How much frustration a ferromagnet on a bond-depleted body-centred cubic lattice survives, J = (J₁, −1, −1, −1)

Spins 1/2 sit on an infinite body-centred cubic lattice with 1/5 of its bonds removed. Its 3D cell has five sites (A, B1 to B4), and B3(1,0,0) is B3 shifted by (1,0,0) cells. Each cell's 16 bonds form four symmetry classes:
class 1, J₁ > 0: A–B1, A–B2, A–B3(1,0,0), A–B4(0,1,0) (making four-arm stars)
class 2, J₂ = −1: B1–B3(0,0,−1), B1–B3(1,0,−1), B2–B4, B2–B4(1,0,0) (making chains)
class 3, J₃ = −1: A–B1(−1,0,0), A–B2(1,0,0), A–B3, A–B4(1,1,0) (making four-arm stars)
class 4, J₄ = −1: B1–B2(0,1,0), B1–B4(0,1,−1), B2–B3(0,0,−1), B3–B4 (making squares)
H = Σ J Sᵢ·Sⱼ counts each bond once, with ħ = 1. Bound J₁*, the largest J₁ at which the fully polarized state is a ground state.

Bounds are rounded outwards (lower ones down, upper ones up), and a tiny safety margin can shift even round values. Gaps and percentages come from the printed bounds.

Let p₁, p₂, p₃, p₄ average the singlet projector Π = 1/4 − S·S by class. A cell's energy exceeds the polarized state's by −4J₁p₁ + 4p₂ + 4p₃ + 4p₄. Three spins obey aΠ₁₂ + bΠ₂₃ ≥ Π₁₃/(1/a + 1/b) for a, b > 0, like conductances in series. The path A–B4(1,1,0)–B2(0,1,0)–B1 spans a class-1 bond. Sharing each ferromagnetic coupling among that path's symmetry copies gives 1 to its one class-2 bond, 1 to its one class-3 bond and 1 to its one class-4 bond. So J₁* ≥ 1/(1 + 1 + 1) = 1/3.

To test a magnon, tilt the spins by small angles proportional to u = 12, −6, −5, 2, −5 on A, B1, B2, B3, B4, changing sign with each step along the first axis. A bond's Π is then proportional to (Δu)², and by class Σ(Δu)² is 14² + 2 × 17² + 18² = 1098, 4² + 8² + 10² = 180, 6² + 2 × 7² + 10² = 234 and 2 × 1² + 2 × 7² = 100. So J₁* ≤ (180 + 234 + 100)/1098 = 257/549 < 0.469.

Each of these optimized states lies below the polarized one for J₁ over its entry, by interval arithmetic.
state | J₁* ≤
one magnon, with Bloch phases (174°, −93°, 93°) per cell | 0.438
20 unentangled spins, repeated by (2,0,0) (1,−1,1) (0,1,1), with p₁ = 0.13 | 0.469
one 10-site cluster, repeated by (2,0,0) (1,0,1) (0,1,0), with p₁ = 0.09 | 0.485
one 10-site cluster joined by one 4-site and two 3-site gates, repeated by (2,0,0) (1,0,1) (0,1,0), with p₁ = 0.13 | 0.485
A search for compact bound states of two, three or four magnons found none that beats one magnon.

Spread the coefficients of −4J₁p₁ + 4p₂ + 4p₃ + 4p₄ over a cluster to make an operator W, perhaps with added terms whose weights cancel over equivalent places. If W ≥ 0, then summing its symmetry copies shows that no state lies below the polarized one, so J₁* ≥ J₁. Here are six of 50 clusters tried with tuned weights, each the best trade-off of bound and simplicity in its size range, except V, picked as a weaker contrast:
I, a class-2 bond with four of its ten neighbours: B1, B3(0,0,−1), A(0,0,−1), B4(0,1,−1), A, B1(−1,0,0)
II, a square with four of its 18 neighbours: A, B1, A(1,0,0), B3(1,0,0), B2(1,0,0), B4(1,1,0), B1(1,0,1), B3(1,0,−1)
III, B1 with its six neighbours and four further sites: B1, A, A(1,0,0), B2(0,1,0), B3(0,0,−1), B3(1,0,−1), B4(0,1,−1), A(0,0,−1), B2(1,0,0), B4(1,1,0), B1(−1,0,0)
IV, B1 with its six neighbours and six further sites: B1, A, A(1,0,0), B2(0,1,0), B3(0,0,−1), B3(1,0,−1), B4(0,1,−1), A(0,0,−1), B2(1,0,0), B4(1,1,0), B1(−1,0,0), B1(1,0,0), B2
V, A with its eight neighbours and four further sites: A, B1, B2, B3(1,0,0), B4(0,1,0), B3, B1(−1,0,0), B2(1,0,0), B4(1,1,0), B1(0,0,1), B2(0,1,0), B3(0,0,−1), B4(1,0,0)
VI, B1 with its six neighbours and seven further sites: B1, A, A(1,0,0), B2(0,1,0), B3(0,0,−1), B3(1,0,−1), B4(0,1,−1), A(0,0,−1), B2(1,0,0), B4(1,1,0), B1(−1,0,0), B1(1,0,0), A(−1,0,−1), B2
The table has the best J₁ at which a search by Newton's method certified each, to 0.001, with the number of free weights in brackets.
cluster | sites | equal weights | tuned weights | added pair terms | added four-site terms | gap relative to 0.438 | seconds
I | 6 | 0.264 | 0.333 (3) | 0.333 (4) | none free | 24% | 0.4
II | 8 | 0.333 | 0.333 (2) | 0.333 (4) | 0.333 (16) | 24% | 0.3
III | 11 | 0.268 | 0.389 (13) | 0.407 (26) | 0.414 (90) | 5.5% | 18
IV | 13 | 0.249 | 0.390 (17) | 0.416 (43) | not run | 5.0% | 20
V | 13 | 0.272 | 0.333 (1) | 0.333 (3) | not run | 24% | 3
VI | 14 | 0.257 | 0.390 (19) | 0.417 (51) | not run | 4.8% | 27

At J₁ = 0.33, number the sites of I from 1 to 6 and share out these weights evenly:
Π, class 1, total −1.32: 0 over 1–5; −1.32 over 3–4
Π, class 2, total 4: 3.99 over 1–2; 0.01 over 2–6
Π, class 3, total 4: 3.99 over 2–3; 0.01 over 5–6
Π, class 4, total 4: 4 over 1–4
Interval Cholesky factorization proves W ≥ 0.0027 outside the polarized multiplet, where it vanishes, so J₁* ≥ 0.33. The table's 0.333 comes from a separate certificate at that J₁, with the weights tuned to seven decimals.

The best lower bound is the table's entry for VI with added pair terms, whose certificate isn't printed. So 0.417 ≤ J₁* ≤ 0.438. Cluster VI closes 80% of the distance from 1/3 to 0.438. No state tried beats the single magnon's 0.438, but the bounds leave room for one.